Ground-state conditions on ⟨X⟩ for the transverse-field Ising ferromagnet on the three-dimensional Lieb lattice, h = 2

Spins 1/2 with Pauli matrices X, Y, Z sit on the infinite three-dimensional Lieb lattice (a simple cubic lattice with an extra site on every bond). Its 3D cell has four sites (A, B1 to B3), and B1(0,1,0) is B1 shifted by (0,1,0) cells. Each cell's six bonds are equivalent, with J = −1: A–B1, A–B1(0,1,0), A–B2, A–B2(0,0,1), A–B3, A–B3(−1,0,0).
H = Σ J ZᵢZⱼ − h Σ Xᵢ counts each bond once, with h = 2. Bound x(B), the mean of ⟨X⟩ over the B sites, from both sides, for every periodic state that has the least energy per site, e.

Bounds and ranges are rounded outwards (lower ends down, upper ends up). Widths and percentages come from the printed numbers.

Let z be the mean of ⟨ZZ⟩ over the bonds and x(A), x(B) those of ⟨X⟩ over each letter's sites. Then e = −1.5 z − 0.5 x(A) − 1.5 x(B). A ground state is stationary, ⟨[H, O]⟩ = 0 for any local O. It is also stable, ⟨P†[H, P]⟩ ≥ 0, as no local operator P can lower its energy (Bratteli–Kishimoto–Robinson). Both conditions are linear in the state, so they survive averaging over symmetries.

Call B1 site 0 and its neighbours A, A(0,−1,0) sites 1 to 2. Then
  [H, Z₀]/2i = 2Y₀
  [H, Y₀]/2i = −2Z₀ + X₀Z₁ + X₀Z₂
For P = aZ₀ + ibY₀, stability reads a²(2x(B)) + 2ab(2) + b²(2x(B) + 2z) ≥ 0 for all real a and b. So x(B) > 0 and, since |⟨ZZ⟩| ≤ 1, the determinant gives 2x(B)² + 2x(B) ≥ 2. That alone proves x(B) ≥ 0.618.
Stationarity of Y₀Z₁, with equivalent strings merged, is
  x(B) + 2⟨Y₀Y₁⟩ − 2z + ⟨X₀Z₁Z₂⟩ = 0.

Any state bounds e from above. These repeat a unit along the given cell vectors, perhaps with commuting or disjoint gates on top, so that interval arithmetic can evaluate them on the infinite lattice.
optimized unit | repeated by | e ≤
four unentangled spins | (1,0,0) (0,1,0) (0,0,1) | −2.2360
four spins with 6 commuting gates exp(−iθSᶻSᶻ), one a bond, in local axes | (1,0,0) (0,1,0) (0,0,1) | −2.2530
one 16-site cluster | (1,1,−1) (1,0,1) (1,−1,−1) | −2.2477
one 16-site cluster joined by four 4-site gates | (1,0,1) (1,0,−1) (0,2,0) | −2.2561

The matrix ⟨P†Q⟩ over any list of operators is positive semidefinite in every state. A ground state averaged over symmetries keeps its energy, so entries can be equated under translations and 48 point operations, and many vanish or coincide by spin symmetries and time reversal. Optimizing over the remaining entries, or moments, is a semidefinite program, whose dual certificate is verified in interval arithmetic. Lists are centred on A and B1, with 1 included, and reach is the sum of an operator's sites' distances from the centre, in bonds. This positivity uses X, Y, Z to reach 3 (129+69); H's own bond strings to reach 5 (42+22); other Pauli strings on bonds to reach 3 (96+96); products of spins two steps apart to reach 2 (189+99). Stability uses X, Y, Z to reach 3 (129+69); bond strings to reach 1 (54+18). The equations come from those short products O of two listed operators whose commutator needs no new moment. Each row minimizes and maximizes x(B), and also e where no trial energy is assumed.
row | constraints | moments | equations | x(B) | width, of the possible 2 | e | seconds for x(B)
1 | positivity, and e at most the unentangled state's | 1052 | 0 | 0.654 to 0.905 | 13% | ≥ −2.2642 | 6
2 | positivity, and e at most the best trial state's | 1052 | 0 | 0.718 to 0.854 | 6.8% | ≥ −2.2642 | 6
3 | positivity and stationarity, with no trial state | 1052 | 58 | −0.939 to 0.939 | 94% | −2.2633 to 2.2633 | 6
4 | row 3, and stability for P on one site | 1052 | 58 | 0.744 to 0.935 | 9.6% | −2.2633 to −2.0267 | 6
5 | row 3, and stability for sums of one-site operators | 1100 | 81 | 0.758 to 0.927 | 8.5% | −2.2632 to −2.1101 | 6
6 | row 5, with bond strings in those sums | 1238 | 129 | 0.776 to 0.925 | 7.5% | −2.2631 to −2.1845 | 10
7 | row 6 without stationarity | 1238 | 0 | 0.772 to 0.930 | 7.9% | −2.2641 to −2.1800 | 9
8 | row 6, and e at most the best trial state's | 1238 | 129 | 0.776 to 0.811 | 1.8% | ≥ −2.2631 | 8
9 | row 8 with longer lists | 3338 | 457 | 0.776 to 0.799 | 1.2% | ≥ −2.2602 | 92

Row 9 takes X, Y, Z to reach 4 (183+207); other Pauli strings on bonds to reach 5 (336+176) for positivity and X, Y, Z to reach 4 (183+207); bond strings to reach 3 (108+108) for stability. The trial energy alone (row 2) leaves a window of 0.136, stability and stationarity alone (row 6) leave 0.149, and together (row 8) they leave 0.035. With no wavefunction at all, the conditions prove e ≤ −2.1845, which is weaker than even the unentangled state.

The rows' certificates aren't printed. Row 9 gives the best lower bound on e, and a trial state the best upper one. So −2.2602 ≤ e ≤ −2.2561, which is 0.0201 to 0.0242 below the unentangled state's −2.2360. Quantum Monte Carlo on 864 sites at temperature 1/10 gives an uncertified −2.2563 ± 0.0005.
The result is 0.776 ≤ x(B) ≤ 0.799, from row 9. The unentangled state has 0.745, which is ruled out, and the best trial state has 0.778. Row 8 also bounds other symmetry-averaged means:
mean | proved range
z | 0.495 to 0.555
x(A) | 0.523 to 0.594
ZZ on A–A(1,0,0) (2 steps apart) | 0.574 to 0.691
ZZ on A–B1(1,0,0) (3 steps apart) | 0.417 to 0.516
ZZ on A–B1(0,−1,0) (3 steps apart) | 0.402 to 0.521
ZZ on A–A(1,1,0) (4 steps apart) | 0.543 to 0.699

At other fields, row 6 needs no trial state to give:
h | x(B) | e | width of e's range, relative to its lower end
0.5 | 0.243 to 0.712 | −1.5516 to −0.8667 | 44%
1 | 0.456 to 0.802 | −1.7015 to −1.2889 | 24%
1.5 | 0.630 to 0.877 | −1.9403 to −1.7290 | 11%
2.5 | 0.900 to 0.953 | −2.6681 to −2.6519 | 0.61%
3 | 0.961 to 0.968 | −3.1311 to −3.1281 | 0.096%
4 | 0.982 to 0.983 | −4.0959 to −4.0954 | 0.012%